Error bounds on the dipole moment μ_z of 1-naphthylamine

1-Naphthylamine, C₁₀H₉N, has the SMILES Nc1cccc2ccccc12, whose order numbers its heavy atoms. It is held planar, with these (y, z) in Å: N1 (−2.10, −1.73), C2 (−0.78, −1.35), C3 (0.22, −2.32), C4 (1.58, −1.97), C5 (1.97, −0.65), C6 (0.99, 0.38), C7 (1.36, 1.75), C8 (0.41, 2.75), C9 (−0.97, 2.41), C10 (−1.36, 1.09), C11 (−0.40, 0.04), H on N1 (−2.85, −1.06), H on N1 (−2.35, −2.71). The other hydrogens lie on the outer bisectors, with C–H = 1.09 Å. Ĥ is the Coulomb Hamiltonian of 8 of its 12 valence π electrons (68 electrons in all are frozen) in 8 orbitals: π₃² π₄² π₅² π₆² of Hartree–Fock (RHF) in 6-31G, and the lowest 4 of the 5 virtual π combinations closest to the STO-3G space. Its rounded integrals define a finite-basis problem, not the continuum one. Energies are in mEh, with totals counted from E(RHF) = −438.224 Eh. The Fock levels are π₃ −426 (24% on C4), π₄ −351 (24% on C7), π₅ −317, π₆ −255 (24% on C5), π₇ 182, π₈ 215 (21% on C6), π₉ 301 (19% on C2) and π₁₀ 381. Percentages are uncertified weights of orbitals on atoms and, below, of vectors in excitations i → a of the RHF determinant (only the largest are listed).

ψ is the lowest of 1764 ¹A′ states (in Cs), and A is the dipole moment μ_z, Σqz over all charges q, about the centre of nuclear charge (in D). Operators are projected on these states. Atomic orbitals are the valence STO-3G functions, projected on all valence π orbitals, inactive ones included, and Löwdin-orthogonalized. Enclose ⟨A⟩ in ψ from the means E, a and standard deviations σ, Δ of Ĥ, A in trial states φ: configuration interaction truncated by excitation rank. A sharp floor under the second level may be used. Bounds are rounded outwards. Widths are taken from the printed bounds; other table entries, intermediate steps and diagnostics use unrounded values.

As an exception, ratios quoted in the text come from the printed numbers. Bounds on sin θ and the margin after ± are rounded up, and the worst-case cos θ down.

The one-electron matrix of A has the rounded eigenvalues −11.1, −10.2, −4.8, −3.6, 2.1, 5.4, 8.6, 10.1, and the frozen electrons add −1.9. Filling the unrounded ones from either end with 4 pairs gives A₋ = −62 ≤ A ≤ A₊ = 51. Shell by shell, RHF gives −1.859 (frozen electrons) + 2×2.267 (π₃) − 2×3.089 (π₄) − 2×0.920 (π₅) + 2×2.472 (π₆) ≈ −0.40. The determinant's Δ² = 2×4.64² (π₅ → π₇) + 2×4.55² (π₆ → π₈) + 2×1.56² (π₄ → π₈) + 2×1.07² (π₃ → π₉) + 2×0.885² (π₆ → π₇) + 2×0.869² (π₄ → π₁₀) + … ≈ 9.87², and its σ² = 222² is 11% π₅ π₆ → π₇ π₈, 7.1% π₅² → π₈² and 6.3% π₄ π₆ → π₇ π₉. The second ¹A′ level (50% π₆ → π₈), rounded down, is β = 182. A verified Cholesky factorization of Ĥ − β plus a rank-one term proves that only ψ lies below it (this step needs the whole matrix, and is not timed below).

Write ψ = φ cos θ + χ sin θ, with χ ⊥ φ. Any admixture of levels above β adds to the spread of φ's energy, so (Temple, Eckart) tan θ ≤ σ/(β − E), which for CISD is 75.83/(182 + 61.7): at worst, sin θ = 0.2972 and cos θ = 0.9548. If B ⪰ 0 has mean b in φ, Cauchy–Schwarz gives ⟨B⟩ ≥ ⟨ψ|B|φ⟩²/b ≥ (b cos θ − Δ sin θ)²/b for a positive bracket (Weinhold). Here a = −0.5 and Δ = 8.421. For B = A + 62 the bracket is 61.5×0.9548 − 8.421×0.2972 = 56.2, so ⟨A⟩ ≥ −62 + 56.2²/61.5 ≈ −11. For B = 51 − A the bracket is 51.5×0.9548 − 8.421×0.2972 = 46.7, so ⟨A⟩ ≤ 51 − 46.7²/51.5 ≈ 9. Without Δ, the bound a ± (A₊ − A₋) sin θ = −0.5 ± 33.6 is 3.4 times as wide.

The same steps for each trial state, with the milliseconds taken to find it, give:
φ | dimension | ms | E | σ | a | Δ | sin θ ≤ | lower | upper
RHF | 1 | <0.1 | 0.0 | 222 | −0.4 | 9.87 | 0.774 | −46 | 39
CISD | 153 | 2 | −61.7 | 75.8 | −0.5 | 8.42 | 0.298 | −11 | 9
CISDT | 569 | 23 | −62.4 | 70.1 | −0.5 | 8.36 | 0.276 | −10 | 8
CISDTQ | 1195 | 200 | −65.9 | 13.9 | −0.5 | 8.21 | 0.0560 | −1.6 | 0.6
CISDTQ5 | 1611 | 700 | −66.0 | 11.9 | −0.5 | 8.20 | 0.0478 | −1.5 | 0.5
CISDTQ56 | 1747 | 900 | −66.0 | 1.04 | −0.48 | 8.20 | 0.00421 | −0.56 | −0.41

⟨A⟩ is negative, as CISDTQ56 is the first to prove. The width at CISDTQ56 is 179% of 0.0838, the distance from RHF's −0.4004 to the uncertified true −0.4842.

Diagonalization (uncertified) gives E₀ = −66.03 and ⟨A⟩ = −0.484, and locates the slack. For some of the trial states, the table compares the bound on sin θ that an exact E₀ would allow with the true value, and then shows what the error χ is made of and how much it changes ⟨A⟩:
φ | E − E₀ | Eckart's √((E − E₀)/(β − E₀)) | true sin θ | χ | unsigned cosine of χ and (A − a)φ | linear term, sin 2θ ⟨χ, Aφ⟩ | ⟨A⟩ − a
CISD | 4.3 | 0.14 | 0.063 | 70% quadruples | 0.0089 | 0.0093 | 0.0013
CISDT | 3.6 | 0.13 | 0.056 | 88% quadruples | 0.013 | −0.012 | −0.019
CISDTQ | 0.091 | 0.020 | 0.0068 | 66% 6-fold excitations | 0.00064 | 7.1×10⁻⁵ | −0.00014
CISDTQ5 | 0.065 | 0.017 | 0.0056 | 96% 6-fold excitations | 0.0075 | −0.00069 | −0.00083
CISDTQ56 | 0.00036 | 0.0013 | 0.00035 | 75% 8-fold excitations | 0.00077 | −4.4×10⁻⁶ | −5.7×10⁻⁶

At CISDT, the bound on sin θ is 4.9 times the truth: it allows for an error only 248 above E₀, while the root-mean-square excitation is 1250. For CISDT, (A − a)φ is 90% singles and χ mainly quadruples, and taking the two as parallel overstates the linear term 77-fold.

With CISDTQ56's sin θ ≤ 0.00421, other observables are bounded too:
observable | range | RHF | a | Δ | lower | upper
C4–C5 π bond order, ½(u†v + v†u) summed over spin, for their atomic p_x orbitals u and v | [−0.73, 0.99] | 0.7511 | 0.7205 | 0.371 | 0.7173 | 0.7237
π population of C7, the number of electrons in its atomic orbital | [0.32, 1.83] | 1.0101 | 1.0090 | 0.465 | 1.0051 | 1.0130